A two-dimensional donor in a disc with a magnetic field and a flux line: local-energy bounds

In effective atomic units, H = ½(−i∇ + A)² − 1/r acts in the 2D continuum region r < 3, with ψ = 0 at r = 3. The vector potential A_φ = 0.25r + (1/3)/r describes a uniform field B = 0.5 and a line of 1/3 flux quanta at the centre. States go as e^(imφ). The wave function is regular at r = 0. Bound E, the lowest level with m = −1, from both sides. Levels are counted within that sector.

Bounds, including intermediate ones, are rounded outwards (lower ones down, upper ones up). Gaps and shortfalls come from the printed numbers.

Here ½(m/r + A_φ)² = (2/9)/r² − 1/6 + 0.03125r², so the kinetic energy has angular momentum 2/3. The terms −1/6 + 0.03125r² are at least −1/6. Removing the wall at r = 3 lowers every level, to the Coulomb level n = 2/3 + 1/2 = 7/6, so E ≥ −1²/(2·(7/6)²) − 1/6 ≥ −0.5341. A share 0.76 of the kinetic energy holds −1/r above its level n = 7/6, −(18/49)/0.76. The other 0.24 sees the empty cavity, whose lowest level exceeds 0.633, so E ≥ 0.24·0.633 − (18/49)/0.76 − 1/6 ≥ −0.4981. The tangent 1/r ≤ (2/9)/r² + 9/8 turns the empty cavity's Bessel order 2/3 into 0. That function's first positive zero exceeds 2.404, so E ≥ 2.404²/18 − 9/8 − 1/6 ≥ −0.9706.

Put r = 3x and write the radial function as r^(2/3) f(x). On 0 < x < 1,
  Hf = [−48x f″ − 112f′ − (288 + 144x − 243x³)f]/(864x).
The boundary condition is f(1) = 0. If f > 0 inside, E lies between the extremes of the local energy e = Hf/f (Barta). For e to stay finite, f needs f′(0) = −(18/7)f(0) (the cusp) and f″(1) = −(7/3)f′(1).

For f = a₀ + a₁x + a₂x² + a₃x³ that means 18a₀ + 7a₁ = 0, a₀ + a₁ + a₂ + a₃ = 0 and 7a₁ + 20a₂ + 39a₃ = 0, so f = 133 − 342x + 303x² − 94x³ = (1 − x)(133 − 209x + 94x²). Then e = (−5872 + 1008x + 6261x² − 16929x³ + 7614x⁴)/(38304 − 60192x + 27072x²), which is least at x = 1 and greatest at x = 0, so −1.53 ≤ E ≤ −0.15.

Degree 4 allows:
  f = (1 − x)(28 − 44x + 29x² − 7x³) = 28 − 72x + 73x² − 36x³ + 7x⁴,
  f′ = −72 + 146x − 108x² + 28x³,
  f″ = 146 − 216x + 84x²,
  864x·Hf = −6656x + 11808x² − 508x³ − 14328x⁴ + 16731x⁵ − 8748x⁶ + 1701x⁷,
  e = (−6656 + 5152x + 4644x² − 9684x³ + 7047x⁴ − 1701x⁵)/(24192 − 38016x + 25056x² − 6048x³).
Expand both polynomials in x^j(1 − x)^(5 − j):
j | numerator | denominator | ratio
0 | −6656 | 24192 | −0.275
1 | −28128 | 82944 | −0.339
2 | −41308 | 114912 | −0.359
3 | −31400 | 82944 | −0.379
4 | −11061 | 31968 | −0.346
5 | −1198 | 5184 | −0.231
The denominators are positive, so f has no other zero and e is a weighted mean of the ratios. Rows 3 and 5 prove −0.379 ≤ E ≤ −0.231.

Degree 5 does better:
  f = (1 − x)(28 − 44x + 31x² − 11x³ + 2x⁴) = 28 − 72x + 75x² − 42x³ + 13x⁴ − 2x⁵,
  f′ = −72 + 150x − 126x² + 52x³ − 10x⁴,
  f″ = 150 − 252x + 156x² − 40x³,
  864x·Hf = −7296x + 14976x² − 5212x³ − 12152x⁴ + 16929x⁵ − 9918x⁶ + 3159x⁷ − 486x⁸,
  e = (−7296 + 7680x + 2468x² − 9684x³ + 7245x⁴ − 2673x⁵ + 486x⁶)/(24192 − 38016x + 26784x² − 9504x³ + 1728x⁴).
Expand both polynomials in x^j(1 − x)^(6 − j):
j | numerator | denominator | ratio
0 | −7296 | 24192 | −0.3016
1 | −36096 | 107136 | −0.3369
2 | −68572 | 199584 | −0.3436
3 | −68932 | 201312 | −0.3424
4 | −39639 | 116640 | −0.3398
5 | −12739 | 37152 | −0.3429
6 | −1774 | 5184 | −0.3422
Rows 2 and 0, rounded outwards, prove −0.3436 ≤ E ≤ −0.3015.

The next level in the sector is Δ ≈ 1.62 higher. Polynomials fitted to flatten e about a numerical solution's energy, checked exactly, give:
degree | lower | upper | gap/Δ | seconds
5 | −0.343 | −0.322 | 0.013 | 0.006
7 | −0.33563 | −0.33495 | 4.2e-4 | 0.009
9 | −0.3352933 | −0.3352880 | 3.3e-6 | 0.01
11 | −0.33529077 | −0.33529062 | 9.3e-8 | 0.02

At E ≈ −0.3353 the eigenfunction's series begins 1 − 2.57x + 2.77x² − 1.88x³ + 1.16x⁴ − 0.811x⁵, and f/28 begins 1 − 2.57x + 2.68x² − 1.5x³ + 0.464x⁴ − 0.0714x⁵. The printed f of degree 5 has ⟨r⟩ ≈ 1.257, against 1.260 for the eigenfunction (both uncertified). Its bounds are 0.026 Δ apart, while its mean energy is only 1.4e-5 Δ above E (from unrounded values). The comparison bounds fall short of the best upper bound by 0.12 Δ (free atom), 0.10 Δ (shared kinetic energy) and 0.39 Δ (inverse-square tangent).

The sector's lowest level of H + gr² is concave in g, with slope ⟨r²⟩. Local-energy bounds put it above −0.3334155 at g = 0.001, above −0.3371687 at g = −0.001 and below −0.3352906 at g = 0. The two chords give 1.8751 ≤ ⟨r²⟩ ≤ 1.8781.